From D towards DQG, one inequality at a time: HNSH⁻, (4e, 4o)

The model geometry is C1, with these bond lengths in Å: N–S 1.68; N–H1 1.04; S–H2 1.44. Angles: H1–N–S 103°, H2–S–N 111°. Dihedral: H1–N–S–H2 −88°. H is the Coulomb Hamiltonian of 4 electrons in the 4 natural orbitals of a singlet CASSCF/cc-pVDZ solution, with 11 inner orbitals kept full. This finite model is defined by its integrals in double precision, and its lower bounds say nothing about the continuum.

Orbitals (main atomic weights):
1: σ(N–H1); N 2p 55%, H1 1s 42%
2: σ(S–H2); H2 1s 51%, S 3p 40%
3: σ*(S–H2); H2 1s 44%, S 3p 39%
4: σ*(N–H1); H1 1s 53%, N 2p 33%

The determinant Φ with occupations |2200⟩ lies at −453.0470 hartree. E is H's lowest singlet eigenvalue, in millihartree (mEh) from there, and −E will be called the correlation energy. Starting from the D lower bound, how much does each short violated inequality of type Q or G buy?

Energy bounds are rounded outwards (lower ones down, upper ones up). The gaps and percentages that follow come from the printed numbers.

⟨H⟩ is linear in the one- and two-electron density matrices (the moments), so its minimum under conditions that every state obeys is a lower bound, here certified in interval arithmetic. The minimizing moments are called the optimum. With annihilators a, occupations n = a†a and their total N, ⟨B†B⟩ ≥ 0 for any linear combination B of monomials aa (D), a†a† (Q) or a†a (G). The moments are spin-invariant, and obey the sum rules ⟨X(N − 4)⟩ = ⟨XS_z⟩ = 0 for X = 1 or a†a.

Full CI (20 singlet functions) gives a state Ψ with the leading weights |2200⟩ 0.973, |2020⟩ 0.015, |0202⟩ 0.011 and occupations 1.976, 1.970, 0.030, 0.023. Ψ proves E ≤ −37.4090 and is numerically exact, so a lower bound's gap to that is its own slack. D gives E ≥ −776.5, a gap of 1976% of the correlation energy, and DQG gives E ≥ −37.4929 (0.22%, in 0.02 s). Each step below finds a few monomials that expose a violation in the last optimum, imposes the condition on all their combinations (a small block of its matrix), and minimizes again. Progress is given as a share of the way from D to DQG. Moments are uncertified, and those of the D optimum include the occupations 1.997, 1.906, 0.094, 0.003.

Step 1. The optimum violates Q on orbital 1 [σ(N–H1)]. For B = a†₁↑a†₁↓, B†B = (1−n₁↑)(1−n₁↓) = 1 − n₁↑ − n₁↓ + n₁↑n₁↓ has the mean 0.012 in Ψ, but −0.996 in that optimum. Then E ≥ −109.3, up by 667.2, and 90% of the way.

Step 2. The optimum violates G on orbitals 1 [σ(N–H1)] and 2 [σ(S–H2)]. Take B₁ = a†₁↑a₂↓ and B₂ = a†₂↑a₁↓.
rounded mean of | Ψ | after step 1
B₁†B₁ = (1−n₁↑)n₂↓ = n₂↓ − n₁↑n₂↓ | 0.012 | −0.010
B₂†B₂ = n₁↓(1−n₂↑) = n₁↓ − n₁↓n₂↑ | 0.015 | −0.017
B₁†B₂ = a†₂↓a₁↑a†₂↑a₁↓ = −a†₂↑a†₂↓a₁↓a₁↑ | 0.000 | 0.930
The last column's −0.017 for B₂ is already impossible, and the cross term makes it worse. For B = B₁ − B₂, ⟨B†B⟩ = −0.010 − 0.017 − 2×0.930 = −1.887, against 0.027 in Ψ. Then E ≥ −103.8, up by 5.5, and 91% of the way.

Step 3. The optimum violates G on orbitals 1 [σ(N–H1)] and 2 [σ(S–H2)]. Take B₁ = a†₂↑a₂↓ and B₂ = a†₁↑a₂↓.
rounded mean of | Ψ | after step 2
B₁†B₁ = (1−n₂↑)n₂↓ = n₂↓ − n₂↑n₂↓ | 0.000 | 0.015
B₂†B₂ = (1−n₁↑)n₂↓ = n₂↓ − n₁↑n₂↓ | 0.012 | 0.000
B₁†B₂ = −n₂↓a†₁↑a₂↑ | 0.000 | 0.410
In the last column B₂ has a mean square of about zero, which by Cauchy–Schwarz leaves no room for such a cross term. For B = B₁ − B₂, ⟨B†B⟩ = 0.015 + 0.000 − 2×0.410 = −0.805, against 0.012 in Ψ. Then E ≥ −98.7, up by 5.1, and 92% of the way.

Step 4. The optimum violates Q on orbitals 2 [σ(S–H2)] and 3 [σ*(S–H2)]. Take B₁ = a†₂↑a†₂↓ and B₂ = a†₂↑a†₃↓.
rounded mean of | Ψ | after step 3
B₁†B₁ = (1−n₂↑)(1−n₂↓) = 1 − n₂↑ − n₂↓ + n₂↑n₂↓ | 0.015 | 0.019
B₂†B₂ = (1−n₂↑)(1−n₃↓) = 1 − n₂↑ − n₃↓ + n₂↑n₃↓ | 0.000 | 0.004
B₁†B₂ = −(1 − n₂↑)a†₃↓a₂↓ | 0.000 | −0.122
In the last column the cross term's size exceeds the Cauchy–Schwarz limit √(0.019×0.004) = 0.009. For B = B₁ + B₂, ⟨B†B⟩ = 0.019 + 0.004 − 2×0.122 = −0.221, against 0.015 in Ψ. Then E ≥ −63.8, up by 34.9, and 96% of the way.

Step 5. The optimum violates Q on orbitals 1 [σ(N–H1)] and 4 [σ*(N–H1)]. Take B₁ = a†₄↑a†₄↓ and B₂ = a†₁↑a†₁↓.
rounded mean of | Ψ | after step 4
B₁†B₁ = (1−n₄↑)(1−n₄↓) = 1 − n₄↑ − n₄↓ + n₄↑n₄↓ | 0.988 | 0.987
B₂†B₂ = (1−n₁↑)(1−n₁↓) = 1 − n₁↑ − n₁↓ + n₁↑n₁↓ | 0.012 | 0.014
B₁†B₂ = a₄↓a₄↑a†₁↑a†₁↓ = a†₁↑a†₁↓a₄↓a₄↑ | −0.107 | −0.181
In the last column the cross term's size exceeds the Cauchy–Schwarz limit √(0.987×0.014) = 0.118. For B = B₁ + 4B₂, ⟨B†B⟩ = 0.987 + 16×0.014 − 8×0.181 = −0.237, against 0.324 in Ψ. Then E ≥ −59.5, up by 4.3, and 97% of the way.

Step 6. The optimum violates G on orbitals 1 [σ(N–H1)] and 4 [σ*(N–H1)]. Take B₁ = a†₁↑a₄↓ and B₂ = a†₁↑a₁↓.
rounded mean of | Ψ | after step 5
B₁†B₁ = (1−n₁↑)n₄↓ = n₄↓ − n₁↑n₄↓ | 0.012 | 0.017
B₂†B₂ = (1−n₁↑)n₁↓ = n₁↓ − n₁↑n₁↓ | 0.000 | −0.002
B₁†B₂ = (1 − n₁↑)a†₄↓a₁↓ | 0.000 | 0.034
The last column's −0.002 for B₂ is already impossible, and the cross term makes it worse. For B = B₁ − B₂, ⟨B†B⟩ = 0.017 − 0.002 − 2×0.034 = −0.053, against 0.012 in Ψ. Then E ≥ −58.5, up by 1.0, and 97% of the way.

Step 7. The optimum violates G on orbitals 1 [σ(N–H1)], 2 [σ(S–H2)] and 4 [σ*(N–H1)]. Take B₁ = a†₁↑a₄↓ and B₂ = a†₂↑a₁↓.
rounded mean of | Ψ | after step 6
B₁†B₁ = (1−n₁↑)n₄↓ = n₄↓ − n₁↑n₄↓ | 0.012 | 0.020
B₂†B₂ = n₁↓(1−n₂↑) = n₁↓ − n₁↓n₂↑ | 0.015 | 0.005
B₁†B₂ = a†₄↓a₁↑a†₂↑a₁↓ = −a†₂↑a†₄↓a₁↓a₁↑ | 0.000 | −0.089
In the last column the cross term's size exceeds the Cauchy–Schwarz limit √(0.020×0.005) = 0.010. For B = B₁ + B₂, ⟨B†B⟩ = 0.020 + 0.005 − 2×0.089 = −0.153, against 0.027 in Ψ. Then E ≥ −58.2, up by 0.3, and 97% of the way.

Step 8. The optimum violates Q on orbitals 2 [σ(S–H2)] and 3 [σ*(S–H2)]. Take B₁ = a†₃↑a†₃↓ and B₂ = a†₂↑a†₂↓.
rounded mean of | Ψ | after step 7
B₁†B₁ = (1−n₃↑)(1−n₃↓) = 1 − n₃↑ − n₃↓ + n₃↑n₃↓ | 0.985 | 0.982
B₂†B₂ = (1−n₂↑)(1−n₂↓) = 1 − n₂↑ − n₂↓ + n₂↑n₂↓ | 0.015 | 0.014
B₁†B₂ = a₃↓a₃↑a†₂↑a†₂↓ = a†₂↑a†₂↓a₃↓a₃↑ | −0.121 | −0.173
In the last column the cross term's size exceeds the Cauchy–Schwarz limit √(0.982×0.014) = 0.117. For B = B₁ + 4B₂, ⟨B†B⟩ = 0.982 + 16×0.014 − 8×0.173 = −0.178, against 0.257 in Ψ. Then E ≥ −55.1, up by 3.1, and 98% of the way.

Step 9. The optimum violates G on orbitals 1 [σ(N–H1)], 2 [σ(S–H2)], 3 [σ*(S–H2)] and 4 [σ*(N–H1)]. Take B₁ = a†₃↑a₂↑, B₂ = a†₂↓a₃↓ and B₃ = a†₁↑a₄↑.
rounded mean of | Ψ | after step 8
B₁†B₁ = n₂↑(1−n₃↑) = n₂↑ − n₂↑n₃↑ | 0.985 | 0.975
B₂†B₂ = (1−n₂↓)n₃↓ = n₃↓ − n₂↓n₃↓ | 0.015 | 0.025
B₃†B₃ = (1−n₁↑)n₄↑ = n₄↑ − n₁↑n₄↑ | 0.012 | 0.018
B₁†B₂ = a†₂↑a₃↑a†₂↓a₃↓ = a†₂↑a†₂↓a₃↓a₃↑ | −0.121 | −0.149
B₁†B₃ = a†₂↑a₃↑a†₁↑a₄↑ = −a†₁↑a†₂↑a₄↑a₃↑ | 0.005 | 0.133
B₂†B₃ = a†₃↓a₂↓a†₁↑a₄↑ = −a†₁↑a†₃↓a₄↑a₂↓ | −0.001 | 0.000
For B = B₁ + 3B₂ − 3B₃, the last column gives ⟨B†B⟩ = 0.975 + 9×0.025 + 9×0.018 − 6×0.149 − 6×0.133 − 18×0.000 = −0.330, against 0.490 in Ψ. Then E ≥ −50.5, up by 4.6, and 98% of the way.

Step 10. The optimum violates Q on orbitals 2 [σ(S–H2)] and 3 [σ*(S–H2)]. Take B₁ = a†₃↑a†₃↓, B₂ = a†₂↑a†₂↓ and B₃ = a†₂↑a†₃↓.
rounded mean of | Ψ | after step 9
B₁†B₁ = (1−n₃↑)(1−n₃↓) = 1 − n₃↑ − n₃↓ + n₃↑n₃↓ | 0.985 | 0.971
B₂†B₂ = (1−n₂↑)(1−n₂↓) = 1 − n₂↑ − n₂↓ + n₂↑n₂↓ | 0.015 | 0.022
B₃†B₃ = (1−n₂↑)(1−n₃↓) = 1 − n₂↑ − n₃↓ + n₂↑n₃↓ | 0.000 | 0.004
B₁†B₂ = a₃↓a₃↑a†₂↑a†₂↓ = a†₂↑a†₂↓a₃↓a₃↑ | −0.121 | −0.146
B₁†B₃ = −(1 − n₃↓)a†₂↑a₃↑ | 0.000 | −0.073
B₂†B₃ = −(1 − n₂↑)a†₃↓a₂↓ | 0.000 | −0.009
For B = B₁ + 3B₂ + 3B₃, the last column gives ⟨B†B⟩ = 0.971 + 9×0.022 + 9×0.004 − 6×0.146 − 6×0.073 − 18×0.009 = −0.271, against 0.394 in Ψ. Then E ≥ −46.1, up by 4.4, and 99% of the way.

Some later steps, taken in the same way:
step | type | the block's lowest eigenvalue | E ≥ | of the way | gap over −E
15 | G | −0.0067 | −43.8 | 99.1% | 17%
20 | G | −0.0038 | −41.9 | 99.4% | 12%
30 | Q | −0.00089 | −40.5 | 99.6% | 8.3%
40 | Q | −0.000082 | −40.5 | 99.6% | 8.3%

At step 10, withdrawing the block of step 1, 2, 3, 4, 5, 6, 7, 8, 9 or 10 would cost under 0.1, 4.3, 7.9, under 0.1, 9.1, 0.1, 0.1, under 0.1, 5.7 or 4.4 mEh. After step 40, the whole matrices still have an eigenvalue of −0.0050 in Q and −0.030 in G.